Using the spin of an open shell in a 2-RDM bound: 6 electrons in 6 orbitals of the triplet [CH]C(=C)O with its O–C2–C3–H6 dihedral at 110°

The triplet C₃H₄O (SMILES [CH]C(=C)O, with its heavy atoms numbered from the left), turned about its C2–C3 bond so that the dihedral O–C2–C3–H6 is 110° (from 180°). Bond lengths in Å: C2–C3 1.39; C2–O 1.37. We keep 6 electrons in 6 localized ROHF/6-31G orbitals of the triplet, and freeze the other 24. Filled in the mean field: 1 = σ(C2–O), 2 = σ(C2–C3). Half filled: 3 = sp(C1), 4 = p(C3). Empty: 5 = σ*(C2–O), 6 = σ*(C2–C3).

H = Σ h_pq E_pq + ½ Σ (pq|rs)(E_pq E_rs − δ_qr E_ps), where E_pq = a_p†a_q + b_p†b_q, and a and b annihilate up and down electrons. Our bounds are for this finite model, defined by these rounded integrals, with h_pq = h_qp, (pq|rs) = (qp|rs) = (rs|pq) and all others zero. Repulsion integrals under 15 were replaced by their mean field. All energies are in millihartree.
h11 = −3167, h22 = −3150, h33 = −1724, h44 = −2066, h55 = −2058, h66 = −1956, h12 = −129, h13 = 20, h14 = 20, h15 = −166, h16 = −61, h23 = −44, h24 = 36, h25 = −51, h26 = −152, h34 = 40, h35 = −86, h36 = 85, h45 = 76, h56 = −22
(11|11) = 807, (11|22) = 404, (11|33) = 269, (11|44) = 273, (11|55) = 706, (11|66) = 412, (22|22) = 739, (22|33) = 269, (22|44) = 480, (22|55) = 449, (22|66) = 668, (33|33) = 586, (33|44) = 213, (33|55) = 289, (33|66) = 271, (44|44) = 542, (44|55) = 292, (44|66) = 478, (55|55) = 683, (55|66) = 461, (66|66) = 655
(15|15) = 179, (24|24) = 39, (25|25) = 21, (26|26) = 148, (46|46) = 28, (56|56) = 28
(11|12) = 16, (11|13) = −38, (11|14) = 47, (11|15) = −74, (11|24) = −19, (11|25) = 33, (11|26) = 89, (11|35) = 35, (11|45) = −51, (22|14) = −22, (22|15) = 91, (22|16) = 23, (22|23) = 46, (22|25) = −15, (22|26) = 17, (22|35) = 18, (22|36) = −28, (33|13) = 18, (33|15) = 31, (33|23) = −36, (33|26) = 33, (33|35) = −40, (33|36) = 37, (33|56) = −25, (44|14) = −24, (44|15) = 27, (44|16) = 15, (44|23) = 32, (44|26) = −91, (44|36) = −30, (44|45) = 39, (44|56) = 17, (55|13) = −25, (55|14) = 32, (55|25) = 22, (55|26) = 105, (55|35) = 30, (55|45) = −42, (66|14) = −18, (66|15) = 94, (66|16) = 17, (66|23) = 39, (66|35) = 15, (66|36) = −27
(12|56) = 15, (13|15) = 19, (14|15) = −26, (15|26) = 40, (15|45) = 17, (16|56) = 17, (24|46) = −30, (25|56) = 19, (26|36) = 18, (26|45) = −24

How cheaply can we narrow the window on the energy E of the lowest triplet, and how much comes from its spin alone? The variational 2-RDM (two-electron reduced density matrix) lower bound, or bootstrap, is a semidefinite program. Its unknowns are the one- and two-body moments (expectation values), and it minimizes ⟨H⟩ under conditions that the true state meets. The moments that it finds, the minimizer, need not be those of any state. They can be taken real, and averaged over spin rotations. For an open shell, averaging over rotations makes the program smaller but the bound weaker. We start with the sum rules ⟨N⟩ = 6, ⟨E_pq N⟩ = 6⟨E_pq⟩ and ⟨S²⟩ = 2, and with ⟨O†O⟩ ≥ 0 for every O that removes two electrons (the P condition), adds two (Q) or moves one (G). Our plan from the start is to take the state with Sz = S in place of the average over rotations. In the first step we compare that with some cheap conditions, and then we set a target for the gap. At each later step we try further conditions, going on to larger ones, up to a limit, if none gains much. We shortlist them by their results, and from that list keep the cheapest that meets the target, or else the cheapest that gains at least three quarters as much as the best.

For orbital 1, say, α1 = a1†a1, β1 = b1†b1, α1′ = 1 − α1, n1 = E11, m1 = 2 − n1, S1 is its spin, and z1 and s1 project on zero and single occupation. A configuration lists the number of electrons in each orbital. The upper bound comes from a trial state, here the lowest triplet eigenvector, at −10534.494. Its main configurations, with their weights rounded down, are 221100 98.6%, 021120 0.59%, 201102 0.38%, 211101 0.13%, 111111 0.07%, 211011 0.02%. Numbers are computed in floating point unless they are called proved. Proved bounds are rounded outwards. Unproved energies and gains can be off by 1 in their last digit, as we round them so that they add up. Working uses the printed numbers, an expectation value given without working uses the unrounded moments, and a 0 may be a small number rounded.

Step 1. P, Q and G give −10538.496, which leaves a gap of 4.002. We show a few of the moments, rounded, in units of 10⁻⁴. We mostly pick ones that differ a lot from the trial state's, or that a test below depends on.
moment | meaning | trial state | minimizer
z1 | σ(C2–O) empty | 64 | 72
m1m2 | holes in σ(C2–O) times holes in σ(C2–C3) | 10 | 85
m1n6 | holes in σ(C2–O) times electrons in σ*(C2–C3) | 9 | 85
S1·S3 | spin correlation of σ(C2–O) and sp(C1) | 0 | 32
S1·S4 | spin correlation of σ(C2–O) and p(C3) | 0 | 23
E62 | an electron from σ(C2–C3) to σ*(C2–C3) | −25 | −20
E62² | a pair from σ(C2–C3) to σ*(C2–C3) | −1248 | −1353
Against the trial state, the minimizer changes the terms of H that move no electrons by +5.47. Among the others, it saves most on moving an electron from σ(C2–C3) to σ*(C2–C3) (−2.56), then a pair from σ(C2–C3) to σ*(C2–C3) (−1.54), then a pair from σ(C2–O) to σ*(C2–O) (−0.89).

In this step we search separately for inequalities that involve the total spin, and reserve up to two numbered tests for them, even if other kinds of test promise more. To find the other numbered tests, we scan thousands of simple inequalities at the minimizer, and pick a few that it breaks, favouring short ones with a large estimated gain.

(1) While σ(C2–O) holds one electron, the other orbitals have spin ½ or 3/2, to make 1 in all. Then S1·S = ½(S² + S1² − (S − S1)²) is 1 or −½. So S1·S ≤ s1.
⟨S1·S⟩ = ⟨¾ s1 + S1·S2 + S1·S3 + S1·S4 + S1·S5 + S1·S6⟩ = ¾(12) + (−2) + 32 + 23 + (−5) + 1 = 58
⟨s1 − S1·S⟩ = 12 − 58 = −46, which is impossible. The trial state gives 8.6.

(2) Let T = S1 + S5, the spin of σ(C2–O) and σ*(C2–O), and R = S − T. They must couple to spin 1, so T·S = ½(S² + T² − R²) is 0 if T² = 0, and otherwise has these ranges: T² = ¾, −½ to 1; T² = 2, −1 to 2. So 4 T² − 3 T·S ≥ 0.
⟨T²⟩ = ⟨¾ s1 + ¾ s5 + 2 S1·S5⟩ = ¾(12) + ¾(6) + 2(−5) = 3.5
⟨T·R⟩ = ⟨S1·S2 + S1·S3 + S1·S4 + S1·S6 + S2·S5 + S3·S5 + S4·S5 + S5·S6⟩ = −2 + 32 + 23 + 1 + 1 + 10 + (−1) + (−1) = 63
With T·S = T² + T·R, ⟨4 T² − 3 T·S⟩ = ⟨T² − 3 T·R⟩ = 3.5 − 3(63) = −185.5, which is impossible. The trial state gives 2.8.

(3) The spin of sp(C1) can couple to σ(C2–O) only while that holds one electron, and S1·S3 is −¾ in a singlet and ¼ in a triplet. So S1·S3 ≤ ¼ s1.
⟨¼ s1 − S1·S3⟩ = ¼(12) − 32 = −29, which is impossible. The trial state gives 2.2.

Erdahl's T1 condition is ⟨O†O + OO†⟩ ≥ 0 for any sum O of products of three annihilators. The three-body terms cancel. T2 is like T1, but for products of a creator followed by two annihilators. Braces limit O to some orbitals. We can ask that a few orbitals have a positive reduced density matrix, with only the electron numbers and spins that the other orbitals can complete. Its higher moments are new unknowns, shared with any other condition on those orbitals.
A condition's cost is its number of Lagrange multipliers: one for an equation or inequality, and r(r + 1)/2 for each spin block with r rows, which makes 2034 for P, Q and G. Its least eigenvalue is that of its matrix at the current minimizer, in the moments' units, with a row for each distinct product of operators. Its gain is the rise in the bound when we add it and solve again. A density matrix has a row for each allowed state. Higher moments are chosen to make the least eigenvalue as large as possible, even where kept conditions share them.
Instead of averaging over rotations, we can take the member |ψ⟩ of the multiplet with Sz = S. Its up and down moments are then separate unknowns, the sum rules say that N↑ − 4, N↓ − 2 and S₊ = Σ a_p†b_p annihilate it, and each block has one change in Sz instead of one spin.
To search for good orbitals for a type of condition, we estimate the gains of many choices, solve with up to three of the most promising, and list the best. Other candidates may just take the orbitals of a numbered test. In all we solve with 15 conditions, and list 10.
condition | cost | least eigenvalue | gain
(3) alone | 1 | – | 0.073
(2) alone | 1 | – | 0.102
(1) for every choice of orbitals | 6 | – | 0.153
(2) for every choice of orbitals | 15 | – | 0.261
density matrix of {1,3} | 15 | −15 | 0.098
T1 on {2,4,5,6} | 220 | −32 | 1.561
density matrices of {1,3,4}, {1,3,5}, {2,3,6} and {2,4,6} | 412 | −4.1 | 2.397
T2 on {2,4,6} | 423 | −45 | 1.797
density matrix of {1,2,4,6} | 813 | −1.2 | 2.468
P, Q and G for Sz = S | 5772 | – | 3.402
Taking Sz = S gains most in this table, but we put a low cap on the others' cost. Adding all of T1 instead would gain 3.356 at a cost of 2695. As planned, we take Sz = S from now on, and the gap falls to 0.600. We set a target of 0.15.

Step 2. The unit is now 10⁻⁵.
moment | meaning | trial state | minimizer
m1m2 | holes in σ(C2–O) times holes in σ(C2–C3) | 96 | 452
m1n5 | holes in σ(C2–O) times electrons in σ*(C2–O) | 2603 | 2716
α1 − β1 | spin density of σ(C2–O) | 14 | 42
α4 − β4 | spin density of p(C3) | 99756 | 99723
E52² | a pair from σ(C2–C3) to σ*(C2–O) | −1522 | −3568

The negative eigenvalues of the whole T1 matrix, over spin orbitals, add up to −1444 in those units, with most weight on products of the orbitals 256 (12%), 125 (10%), 156 (9%) and 115 (6%). Those of T2 add up to −6857, led by 6†15 (5%), 5†15 (5%), 2†15 (4%) and 1†26 (4%).

(4) This tests the amplitude for moving a pair from σ(C2–O) to σ(C2–C3) with the T1 operators u = a1b1a5, v = a1a4b5 and w = a2b2a5, writing (u,v) for ⟨u†v + vu†⟩.
(u,u) = ⟨α1β1α5 + α1′β1′α5′⟩ = ⟨α5 + α1′β1′ − α1′α5 − β1′α5⟩ = 758 + 652 − 699 − 707 = 4
(v,v) = ⟨α1α4β5 + α1′α4′β5′⟩ = ⟨α1′ − α1′α4 − α1′β5 + α4β5⟩ = 699 − 657 − 623 + 651 = 70
(w,w) = ⟨α2β2α5 + α2′β2′α5′⟩ = ⟨α5 + α2′β2′ − α2′α5 − β2′α5⟩ = 758 + 429 − 112 − 152 = 923
(u,v) = ⟨−a4†b5†b1a5⟩ = 36
(u,w) = ⟨a2†b2†b1a1⟩ = 121
(v,w) = 0
For O = 8u − 3v − w, (O,O) = 64(4) + 9(70) + 923 − 48(36) − 16(121) + 6(0) = −1855, which is impossible. The trial state gives 1192. Mixing in 1855/3047 ≈ 61% of the trial state would repair it, so alone it can close at most that much of the gap.

Three sets in braces give the orbitals for each of O's three factors. Spin-resolved P, Q and G count only the part of O|ψ⟩ whose spin equals its Sz = M ≥ 0. With O′ = [S₊, O] and O″ = [S₊, O′], its squared norm is ⟨O†O⟩ − ⟨O′†O′⟩/(2M + 2) + ⟨O″†O″⟩/(2(2M + 2)(2M + 3)). A triangle inequality says that the probabilities of an occupation pattern on three spin orbitals and of its opposite have a nonnegative sum.
We solve with 14 conditions, and list 10.
condition | cost | least eigenvalue | gain
(4) alone | 1 | – | 0.021
T2 on {1,2} | 116 | 16 | 0.000
T1 on {5}{1,2}{1,2,4} | 144 | −43 | 0.053
T2 on {1,4,5}†{2,6}{2,6} | 252 | −72 | 0.047
T1 on {1}{2,4,5}{1,2,4,5} | 252 | −37 | 0.141
T1 on {1,2,4,5} | 620 | −45 | 0.224
all triangle inequalities | 880 | −12 | 0.001
spin-resolved P | 906 | −8.5 | 0.005
spin-resolved Q | 906 | −6.2 | 0.012
spin-resolved G | 3960 | −37 | 0.062
We keep T1 on {1,2,4,5}, and the gap falls to 0.376.

Step 3. The unit is now 10⁻⁴.
moment | meaning | trial state | minimizer
m1m2 | holes in σ(C2–O) times holes in σ(C2–C3) | 10 | 38
m1n6 | holes in σ(C2–O) times electrons in σ*(C2–C3) | 9 | 37
α1 − β1 | spin density of σ(C2–O) | 1 | 4
α4 − β4 | spin density of p(C3) | 9976 | 9973
E52² | a pair from σ(C2–C3) to σ*(C2–O) | −152 | −262

The negative eigenvalues of T1 add up to −87, led by 156 (12%), 256 (12%), 125 (10%) and 126 (7%). Those of T2 add up to −407, led by 6†15 (5%), 5†15 (5%), 2†15 (5%) and 2†26 (4%).

(5) This tests the amplitude for moving two electrons from σ(C2–C3) and σ*(C2–O) to σ(C2–O) and σ*(C2–C3) with the T1 operators u = b1a5b6, v = b2a6b6 and w = b2a5b5.
(u,u) = ⟨β1α5β6 + β1′α5′β6′⟩ = ⟨β1′ − β1′α5 − β1′β6 + α5β6⟩ = 73 − 68 − 9 + 8 = 4
(v,v) = ⟨β2α6β6 + β2′α6′β6′⟩ = ⟨β2′ − β2′α6 − β2′β6 + α6β6⟩ = 59 − 51 − 48 + 41 = 1
(w,w) = ⟨β2α5β5 + β2′α5′β5′⟩ = ⟨β2′ − β2′α5 − β2′β5 + α5β5⟩ = 59 − 14 − 11 + 65 = 99
(u,v) = ⟨a6†b2†b1a5⟩ = −4
(u,w) = ⟨b1†b6†b5b2⟩ = −24
(v,w) = ⟨a6†b6†b5a5⟩ = 6
For O = 5u + 3v + w, (O,O) = 25(4) + 9(1) + 99 + 30(−4) + 10(−24) + 6(6) = −116, which is impossible. The trial state gives 70. So alone it can close at most 116/186 ≈ 62% of the gap.

We solve with 15 conditions, and list 11.
condition | cost | least eigenvalue | gain
(5) alone | 1 | – | 0.008
(5) with any coefficients | 6 | −3.4 | 0.008
T2 on {1,2} | 116 | 2.8 | 0.000
T1 on {1}{2,4,5}{1,2,4,5} | 252 | 0.02 | 0.000
T1 on {1,2,5,6} | 620 | −5.1 | 0.092
all triangle inequalities | 880 | −0.01 | 0.000
spin-resolved Q | 906 | −0.32 | 0.005
spin-resolved P | 906 | −0.45 | 0.002
T2 on {1,4,5}†{2,5}{2,6} | 1020 | −4.0 | 0.028
T1 on {2,5}{2,5,6}{1,2,4,6} | 1048 | −4.8 | 0.127
spin-resolved G | 3960 | −1.7 | 0.039
The last addition has cut the gain of T1 on {1}{2,4,5}{1,2,4,5} from 0.141 to 0.000. We keep T1 on {2,5}{2,5,6}{1,2,4,6}, and the gap falls to 0.249.

Step 4. The unit is now 10⁻⁵.
moment | meaning | trial state | minimizer
m1m2 | holes in σ(C2–O) times holes in σ(C2–C3) | 96 | 324
m1n6 | holes in σ(C2–O) times electrons in σ*(C2–C3) | 93 | 324
α3 − β3 | spin density of sp(C1) | 99973 | 99961
α4 − β4 | spin density of p(C3) | 99756 | 99742
E52² | a pair from σ(C2–C3) to σ*(C2–O) | −1522 | −2096
Against the trial state, the minimizer changes the terms of H that move no electrons by +0.562. Among the others, it saves most on moving a pair from σ(C2–C3) to σ*(C2–O) (−0.121), then a pair from σ(C2–O) to σ*(C2–O) (−0.113), then two electrons from σ(C2–O) and σ(C2–C3) to σ*(C2–O) and σ*(C2–C3) (−0.093).

The negative eigenvalues of T1 add up to −383, led by 125 (13%), 156 (12%), 256 (7%) and 115 (6%). Those of T2 add up to −1920, led by 5†15 (6%), 6†15 (5%), 5†56 (4%) and 5†25 (4%).

We solve with 17 conditions, and list 11.
condition | cost | least eigenvalue | gain
T2 on {1,2} | 116 | 45 | 0.000
T1 on {4}{1,4,5}{2,4,6} | 292 | −8.2 | 0.012
T1 on {2,4,5,6} | 620 | −11 | 0.016
density matrices of {1,2,6}, {1,4,5}, {1,5,6} and {2,3,5} | 820 | – | 0.081
T2 on {1,2,5,6}†{4}{4,5,6} | 884 | −13 | 0.008
spin-resolved P | 906 | −1.0 | 0.001
spin-resolved Q | 906 | −0.63 | 0.002
T1 on {4,5,6}{1,2,4,5}{1,2,5,6} | 2462 | −25 | 0.124
T2 on {1,4,5,6}†{1,2,5}{1,2,5} | 2508 | −7.3 | 0.011
T1 on {1,2,4,5,6} | 2660 | −25 | 0.129
spin-resolved G | 3960 | −15 | 0.022
We keep T1 on {4,5,6}{1,2,4,5}{1,2,5,6}, and the gap falls to 0.125.

T2′ extends T2 by letting each of its two squares add its own single annihilators, on any of the same orbitals, to O.
That meets the target. All three spin-resolved conditions, in place of our additions, would leave 0.530. Leaving out each addition in turn would lose 0.005, 0.001 and 0.124. So T1 on {2,5}{2,5,6}{1,2,4,6}, the costliest that the target can spare, could now be dropped, which would save 1048 and leave a gap of 0.126. For comparison, P, Q and G for Sz = S would leave 0.041 with all of T1 at a cost of 8610, or 0.001 with all of T2′ at a cost of 109632.

For the conditions that we kept, the Lagrange multipliers write H as a constant plus terms with nonnegative expectation values (a sum-of-squares certificate, too long to print). Rounding them and the trial state, checking in exact arithmetic and rounding the result outwards proves −10534.620 ≤ E ≤ −10534.493.
Evaluating the certificate in the trial state shows where the remaining gap is, rounded so as to add up: 0.008 in P, 0.008 in Q, 0.068 in G, 0.002 in T1 on {1,2,4,5}, 0.001 in T1 on {2,5}{2,5,6}{1,2,4,6} and 0.038 in T1 on {4,5,6}{1,2,4,5}{1,2,5,6}.